Coupled CH₃ tops in isobutyramide

In isobutyramide (SMILES CC(C)C(N)=O), with the dihedral O–C–C–H near 180°, top 1 is a CH₃ on C and top 2 a CH₃ on C. Let φᵢ be top i's angle from the potential's minimum, right-handed about the bond that points out to it. With pᵢ = −i∂/∂φᵢ, yᵢ = 1 − cos 3φᵢ and sᵢ = sin 3φᵢ, the model on the torus is, in cm⁻¹,

H = 5.36p₁² + 5.36p₂² − 0.03p₁p₂ + 618y₁ + 618y₂ + 54y₁y₂ − 114s₁s₂.

The potential was fitted to MP2/def2-TZVP energies of relaxed structures (rms error 30 cm⁻¹), and the kinetic terms come from the moments of inertia; the rounded numbers define H. Each pᵢ is conserved modulo 3. Let E(σ₁,σ₂) be the lowest level with pᵢ ≡ σᵢ, and bound E(0,0), E(1,0), E(1,1) and E(1,−1) well enough to order them. All claims are about this model, not about experiment.

Bounds, including derived ones and the separated tops' levels, are rounded outwards (lower ones down, upper ones up), unless marked ≈. The percentage comes from the printed numbers.

First separate the tops, using −0.03p₁p₂ ≥ −0.015(p₁² + p₂²), 54y₁y₂ ≥ 0 and −114s₁s₂ ≥ −57(s₁² + s₂²). Then H ≥ h₁ + h₂, with h₁ = 5.345p₁² + 618y₁ − 57s₁² and h₂ the same for top 2. Plane waves with a bounded tail give their two lowest levels from below: h₁ has 108.869 and 323.571 for σ = 0, and 108.869 and 323.571 for σ = ±1. The sum of the two tops' lowest levels bounds a sector's lowest level. The smaller sum with one top excited, β, bounds its next level.

In every sector the separable bound is 217.738, and β = 432.44.

Against the upper bound E(0,0) ≤ 237.749056 found below, this is 20.0 too low (8.4% of E(0,0), in 300 ms), whereas the product state closest to the last Ritz vector below gives E(0,0) ≤ 238.52, 0.77 higher. Switching on one coupling at a time (uncertified), −0.03p₁p₂ moves the level by −0.00023 and leaves a slack of 0.33; 54y₁y₂ moves the level by 0.52 and leaves a slack of 0.52; −114s₁s₂ moves the level by −0.81 and leaves a slack of 19.

In waves with pᵢ = σᵢ + 3kᵢ, the diagonal is the kinetic energy plus 1290, and the elements for a step in (p₁, p₂) are −336 for ±(3, 0), −336 for ±(0, 3), 42 for ±(3, 3) and −15 for ±(3, −3). Keep |kᵢ| ≤ M. The Ritz vector's mean and variance, evaluated exactly, go into Temple's inequality with β. In the table it first beats the separable bound at M = 3, where it is 240.33 − 2874.3/(432.44 − 240.33) ≈ 225.4 for E(0,0). Differences between sectors are taken before the levels' bounds are rounded.

M | E(0,0) | E(1,0) − E(0,0) | E(1,1) − E(1,−1) | time
1 | [−4446, 413] | [−6232, 4863] | [−8669, 8705] | –
2 | [143, 265] | [−125, 124] | [−133, 133] | 10 ms
3 | [225, 241] | [−17, 16] | [−19, 19] | 30 ms
4 | [236.8, 237.9] | [−1.3, 1.1] | [−1.6, 1.6] | 50 ms
5 | [237.714, 237.753] | [−0.052, 0.040] | [−0.07, 0.07] | 60 ms
6 | [237.74833, 237.74911] | [−0.0012, 0.0009] | [−0.0017, 0.0017] | 100 ms
7 | [237.749046, 237.749056] | [−1.2×10⁻⁵, 1.4×10⁻⁵] | [−2.3×10⁻⁵, 2.3×10⁻⁵] | 100 ms
8 | [237.749055, 237.749056] | [3.74×10⁻⁶, 3.95×10⁻⁶] | [−2.0×10⁻⁷, 2.0×10⁻⁷] | 200 ms
9 | [237.749055, 237.749056] | [3.8722×10⁻⁶, 3.8734×10⁻⁶] | [−1.2×10⁻⁹, 1.2×10⁻⁹] | 200 ms
10 | [237.749055, 237.749056] | [3.8729×10⁻⁶, 3.8730×10⁻⁶] | [−4.4×10⁻¹², 4.3×10⁻¹²] | 400 ms
11 | [237.749055, 237.749056] | [3.8729×10⁻⁶, 3.8730×10⁻⁶] | [−6.1×10⁻¹⁴, −3.7×10⁻¹⁴] | 300 ms
12 | [237.749055, 237.749056] | [3.8729×10⁻⁶, 3.8730×10⁻⁶] | [−4.9146×10⁻¹⁴, −4.9101×10⁻¹⁴] | 500 ms
13 | [237.749055, 237.749056] | [3.8729×10⁻⁶, 3.8730×10⁻⁶] | [−4.9124×10⁻¹⁴, −4.9123×10⁻¹⁴] | 700 ms

The sign of E(1,0) − E(0,0) is fixed at M = 8 and the sign of E(1,1) − E(1,−1) is fixed at M = 11. The last row's bounds also put E(1,1) − E(1,0) in [3.8729×10⁻⁶, 3.8730×10⁻⁶], so the order in isobutyramide is E(0,0) < E(1,0) < E(1,1) < E(1,−1). The splitting E(1,0) − E(0,0) is 116.10 to 116.11 kHz. For independent tops the splittings would add; here the mean of E(1,±1) departs from that by an amount in [1.12×10⁻¹³, 1.13×10⁻¹³]. Alone, and uncertified, −0.03p₁p₂ would make E(1,1) − E(1,−1) equal to −1.2×10⁻¹⁴, and −114s₁s₂ to 7.4×10⁻¹⁵.

Gaps and ratios use the printed bounds unless stated. Intermediate decimals and uncertified values are each rounded from full precision. The conclusions use the row M = 13.